Ground-state bootstrap of two planar rotors with gear-like coupling

The angles φⱼ have period 2π, and nⱼ = −i ∂/∂φⱼ has no cut-off. H = 2n₁² + 2n₂² + V, with
  V = −2 cos 2φ₁ + 2 cos 2φ₂ − 6 cos(2φ₁ + φ₂).
Bound the ground energy E₀ on both sides.

Bounds are rounded outwards (lower ones down, upper ones up). Gaps and growth factors come from the printed numbers.

The ground state is invariant under φ₁ → φ₁ + π and (φ₁, φ₂) → (−φ₁, −φ₂). For an angle θ, write i[H, θ] = 2κm with [θ, m] = i, and V′ = i[m, V]. The stationarity of m sin tθ is the recursion 2κt⟨m cos tθ m⟩ = ⟨V′ sin tθ⟩ − ½κt³⟨cos tθ⟩. For instance, at t = 1:
  θ = 2φ₁ + φ₂: κ = 10, m = 0.4n₁ + 0.2n₂, V′ = 1.6 sin 2φ₁ − 0.8 sin 2φ₂ + 6 sin(2φ₁ + φ₂)
    ⟨m cos θ m⟩ = 0.15 + 0.04⟨cos φ₂⟩ − 0.25⟨cos(2φ₁ + φ₂)⟩ − 0.02⟨cos(2φ₁ − φ₂)⟩ − 0.04⟨cos(4φ₁ + φ₂)⟩ + 0.02⟨cos(2φ₁ + 3φ₂)⟩ − 0.15⟨cos(4φ₁ + 2φ₂)⟩
  θ = 2φ₁: κ = 8, m = 0.5n₁, V′ = 2 sin 2φ₁ + 6 sin(2φ₁ + φ₂)
    ⟨m cos θ m⟩ = (1 + 3⟨cos φ₂⟩ − 4⟨cos 2φ₁⟩ − ⟨cos 4φ₁⟩ − 3⟨cos(4φ₁ + φ₂)⟩)/16
  θ = 2φ₂: κ = 8, m = 0.5n₂, V′ = −2 sin 2φ₂ + 3 sin(2φ₁ + φ₂)
    ⟨m cos θ m⟩ = (−2 − 8⟨cos 2φ₂⟩ + 3⟨cos(2φ₁ − φ₂)⟩ + 2⟨cos 4φ₂⟩ − 3⟨cos(2φ₁ + 3φ₂)⟩)/32

For a real periodic F, H is the local energy ε = (H exp F)/exp F plus a positive form in the operators ∂ⱼ − ∂ⱼF. Take
  F = 0.1 cos 2φ₁ − 0.2 cos 2φ₂ + 0.4 cos(2φ₁ + φ₂)
  ∂₁F = −0.2 sin 2φ₁ − 0.8 sin(2φ₁ + φ₂)
  ∂₂F = 0.4 sin 2φ₂ − 0.4 sin(2φ₁ + φ₂)
  ε = −1 − 0.32 cos φ₂ − 1.2 cos 2φ₁ + 0.4 cos 2φ₂ − 2 cos(2φ₁ + φ₂) + 0.32 cos(2φ₁ − φ₂) + 0.04 cos 4φ₁ + 0.16 cos 4φ₂ + 0.32 cos(4φ₁ + φ₂) − 0.32 cos(2φ₁ + 3φ₂) + 0.8 cos(4φ₁ + 2φ₂)
A sum of squares proves ε ≥ −3.6, so E₀ ≥ −3.6. With more harmonics,
  F = 0.14 cos φ₂ + 0.2 cos 2φ₁ − 0.21 cos 2φ₂ + 0.48 cos(2φ₁ + φ₂) − 0.03 cos(2φ₁ − φ₂) − 0.01 cos(4φ₁ + φ₂) + 0.01 cos(2φ₁ + 3φ₂) − 0.02 cos(4φ₁ + 2φ₂)
  ε = −1.5235 − 0.3296 cos φ₂ − 0.4396 cos 2φ₁ + 0.3588 cos 2φ₂ − 0.976 cos(2φ₁ + φ₂) + 0.1088 cos(2φ₁ − φ₂) − 0.1336 cos 3φ₂ + 0.0428 cos 4φ₁ + 0.1858 cos(2φ₁ + 2φ₂) − 0.0062 cos(2φ₁ − 2φ₂) + 0.177 cos 4φ₂ + 0.4392 cos(4φ₁ + φ₂) − 0.0564 cos(4φ₁ − φ₂) − 0.1504 cos(2φ₁ + 3φ₂) + 0.0252 cos(2φ₁ − 3φ₂) + 0.0042 cos 6φ₁ + 0.3486 cos(4φ₁ + 2φ₂) + 0.0045 cos(4φ₁ − 2φ₂) + 0.0084 cos(2φ₁ + 4φ₂) − 0.0248 cos(6φ₁ + φ₂) + 0.0132 cos(4φ₁ + 3φ₂) − 0.0252 cos(2φ₁ + 5φ₂) − 0.1504 cos(6φ₁ + 2φ₂) + 0.1008 cos(4φ₁ + 4φ₂) − 0.192 cos(6φ₁ + 3φ₂) + 0.0017 cos(8φ₁ + 2φ₂) − 0.0022 cos(6φ₁ + 4φ₂) + 0.0013 cos(4φ₁ + 6φ₂) + 0.0072 cos(8φ₁ + 3φ₂) − 0.0056 cos(6φ₁ + 5φ₂) + 0.008 cos(8φ₁ + 4φ₂)
Now ε ≥ −2.72, so E₀ ≥ −2.72.

At level L, an operator O combines products of up to L of V's exponentials, and of up to L − 1 with one nⱼ. Every state has ⟨O†O⟩ ≥ 0, and the ground state is stationary and has ⟨O†[H, O]⟩ ≥ 0 too. The least and greatest ⟨H⟩ that they allow bound E₀, by exactly checked semidefinite duals. The gap is from the lower bound to the best trial energy, relative to the energy gained from V, −E₀ ≈ 2.15.

L | operators | lower, from ⟨O†O⟩ alone | lower | upper | gap | seconds
1 | 9 | −3.81 | −3.24 | none | 0.51 | 0.09
2 | 39 | −2.227 | −2.1551 | 1.33 | 0.0037 | 0.7
3 | 103 | −2.1513 | −2.14724925 | −0.93 | 3.9×10⁻⁷ | 12

Trial states give E₀ ≤ −1.32 (a product state) and E₀ ≤ −2.14724842 (all |nⱼ| ≤ 15). The bootstrap's upper bound can't pass about −1.81, the ground energy with n shifted by (0.5, 0.5), whose commutators are the same. With constraints left out at level 2:

restriction | lower | distance from the best trial energy grows by
only multiples of one term's angle | −2.26 | ×14
no product of two exponentials | −2.40 | ×32
no new operator uses 2φ₁ + φ₂ | −2.44 | ×37
no new operator uses 2φ₁ | −2.28 | ×17
no new operator uses 2φ₂ | −2.218 | ×9.0

The constraints bound other means too. The last two columns are uncertified.

mean of | certified at level 2, with ⟨H⟩ ≤ the trial energy | an optimum of ⟨O†O⟩ ≥ 0 at level 1 | product state
cos(2φ₁ + φ₂) | [0.479, 0.513] | 0.60 | 0.38
cos 2φ₁ | [0.276, 0.326] | 0.59 | 0.31
cos 2φ₂ | [−0.224, −0.187] | −0.46 | −0.35
n₁² | [0.613, 0.707] | 0.63 | 0.62
n₁n₂ | [0.227, 0.263] | 0.17 | 0 within 10⁻⁴
n₂² | [0.239, 0.283] | 0.32 | 0.52

Second-order perturbation theory gives −2.300, which is provably too low. The harmonic approximation min V + ½Σω, with min V ≈ −8.535 and ω ≈ 5.10, 11.56, gives −0.205, which is provably too high.